Delsarte–Yudin bounds for 240 particles on the sphere S⁶ with the Coulomb repulsion 1/r

N = 240 classical particles lie on the unit sphere in ℝ⁷, and r is the chord between two. The energy E sums 1/r over all 28680 pairs, and E₀ is its minimum.

Bounds are rounded outwards (lower ones down, upper ones up). Gaps come from the printed bounds.

With t = x·y = 1 − r²/2, a pair has f(t) = 1/(2 − 2t)^(1/2). The zonal polynomials of S⁶ are P₁ = t, P₂ = (7t² − 1)/6, P₃ = (3t³ − t)/2, P₄ = (33t⁴ − 18t² + 1)/16, P₅ = (143t⁵ − 110t³ + 15t)/48, P₆ = (143t⁶ − 143t⁴ + 33t² − 1)/32, P₇ = (221t⁷ − 273t⁵ + 91t³ − 7t)/32, … By the addition theorem, each structure factor S_k = 1 + (1/120) Σ_pairs P_k(t) is a sum of squares. For h = Σ c_k P_k,
E = 28800 c₀ − 120 h(1) + Σ_pairs (f − h) + 120 Σ_(k≥1) c_k S_k,
so E₀ ≥ 28800 c₀ − 120 h(1) if h ≤ f and c₁, c₂, … ≥ 0.

Where should h touch f? The uniform moments are ⟨t^j⟩ = 0, 1/7, 0, 1/21, 0, 5/231, 0, 5/429, … If S₁ to S_m vanished, a particle's 239 partners would have Σ t^j = 240⟨t^j⟩ − 1 = −1, 233/7, −1, 73/7, −1, 323/77, −1, 257/143, … up to j = m. Rule m, the Gauss or Radau quadrature for these sums, puts w partners at each root t of a polynomial. As f's derivatives are nonnegative, its Hermite interpolant there is an h ≤ f. Each has c_k ≥ 0, and proves E₀ ≥ 120 Σ w f. The last column is the rule's own 1 + Σ w P_(m+1)(t), which no real configuration can make negative. All entries are calculated from the unrounded t and w.
m | polynomial | t (w) | f(t) | lower bound | S_(m+1)
1 | 239t + 1 | −0.004 (239) | 0.7056 | 20237 | −39
2 | (t + 1)(833t − 113) | −1 (29.43), 0.136 (209.57) | 0.5000, 0.7606 | 20893 | −42
3 | 812t² + 21t − 113 | −0.386 (116.7), 0.360 (122.3) | 0.6006, 0.8841 | 21385 | −12
4 | (t + 1)(1017t² − 184t − 113) | −1 (6.46), −0.255 (138.82), 0.436 (93.72) | 0.5000, 0.6312, 0.9414 | 21490 | −12
5 | 615t³ + 63t² − 191t − 7 | −0.593 (46.75), −0.036 (132.4), 0.527 (59.85) | 0.5602, 0.6946, 1.029 | 21565.0 | −3.9
6 | (t + 1)(253t³ − 27t² − 69t + 3) | −1 (1.76), −0.494 (65.1), 0.043 (122.57), 0.558 (49.57) | 0.5000, 0.5785, 0.7228, 1.063 | 21580.7 | −2.7
7 | 176t⁴ + 77t³ − 75t² − 21t + 3 | −0.753 (13.38), −0.367 (74.89), 0.107 (107.2), 0.575 (43.54) | 0.5341, 0.6048, 0.7484, 1.085 | 21586.50 | 1.4
At m = 8, the rule has a root outside (−1, 1). Rule 7 has S₉ = 4.4, S₁₀ = 0.74, S₁₁ = −1.9, S₁₂ = 1.3, S₁₃ = 1.9.

For an explicit h of degree 6, round the nodes to −1, −0.5, −0.5, 0.05, 0.05, 0.55, 0.55 (doubled where h is tangent). Calculated unrounded and shown to 5 decimals, f's divided differences are
order 0: 0.5, 0.57735, 0.57735, 0.72548, 0.72548, 1.05409, 1.05409
order 1: 0.1547, 0.19245, 0.26932, 0.38183, 0.65723, 1.17121
order 2: 0.0755, 0.13976, 0.20456, 0.55081, 1.02796
order 3: 0.0612, 0.11782, 0.32976, 0.95431
order 4: 0.05392, 0.20185, 0.59482
order 5: 0.09544, 0.37426
order 6: 0.17988
h = 0.5 + 0.1547(t + 1) + 0.0755(t + 1)(t + 0.5) + 0.0612(t + 1)(t + 0.5)² + 0.05392(t + 1)(t + 0.5)²(t − 0.05) + 0.09544(t + 1)(t + 0.5)²(t − 0.05)² + 0.17988(t + 1)(t + 0.5)²(t − 0.05)²(t − 0.55)
= 0.70707 + 0.35475t + 0.25552t² + 0.18605t³ + 0.2366t⁴ + 0.33828t⁵ + 0.17988t⁶
= 0.75874 + 0.46802 P₁ + 0.37816 P₂ + 0.29751 P₃ + 0.20193 P₄ + 0.11355 P₅ + 0.04025 P₆.
Here f − h = (t + 1)(t + 0.5)²(t − 0.05)²(t − 0.55)² f⁽⁷⁾(ξ)/5040 ≥ 0, h(1) = 2.25816 and E₀ ≥ 21580.

Rule 7 violates S₁₁ ≥ 0. Linear programs go further, with h ≤ f proved in interval arithmetic.
degree | k > 7 held at S_k ≈ 0 | nearest shells t (w) with w ≥ 0.01, uncertified | lower bound | next S_k ≤ −0.002 (k ≤ 24) | seconds
11 | 11 | −0.215 (55.7), 0.139 (93.11), 0.579 (41.88) | 21587.30 | – | 0.06

The best of 85 numerical descents has, numerically, 120 kinds of site, with t from −1 to 0.694. Its verified energy gives 21587.30 ≤ E₀ ≤ 21591.73. Random positions average 21851.4, so the correlation energy (the amount that the upper bound saves) is 259.7. Relative to the correlation energy, the gap is 522% at degree 1, 269% at 2, 80% at 3, 39% at 4, 10% at 5, 4.2% at 6, 2.0% at 7 and 1.7% at 11.

Of the remaining gap of 4.43, Σ (f − h) supplies 90.7% (all shares are uncertified, and from unrounded values). Here the trial's pairs are assigned to the relaxed optimum's nearest shell in t:
r | partners, relaxed | partners, trial | share of gap
0.917 | 41.9 | 45.9 | 47.9%
1.312 | 93.1 | 83.42 | 9.2%
1.559 | 55.7 | 62.6 | 1.4%
1.732 | 41.4 | 43.92 | 2.1%
1.903 | 6.94 | 3.17 | 30.1%
The S_k supply 9.3%. Forbidding P_k at degree 11 adds the last column to the relative gap. A 0 means zero within the solvers' tolerance.
k | c_k | relaxed S_k | trial S_k | share of gap | loss
1 | 0.472 | 0 | 0 | 0% | 1800%
2 | 0.390 | 0 | 1.3×10⁻⁵ | under 0.1% | 440%
3 | 0.318 | 0 | 0 | 0% | 207%
4 | 0.236 | 0 | 0.0015 | 1.0% | 68%
5 | 0.151 | 0 | 0 | 0% | 30%
6 | 0.0750 | 0 | 0.041 | 8.3% | 7.0%
7 | 0.0259 | 0 | 0 | 0% | 1.6%
8 | 0 | 2.0 | 3.8 | 0% | 0
9 | 0 | 3.2 | 0 | 0% | 0
10 | 0 | 0.73 | 1.8 | 0% | 0
11 | 0.00449 | 0 | 0 | 0% | 0.31%

No slack term can exceed the gap, so a ground state has every r ≥ 0.14 (by interval bounds on the last f − h; the trial's least is 0.782) and S₁ ≤ 4.43/(120c₁) ≤ 0.079, or |Σx| ≤ 4.4.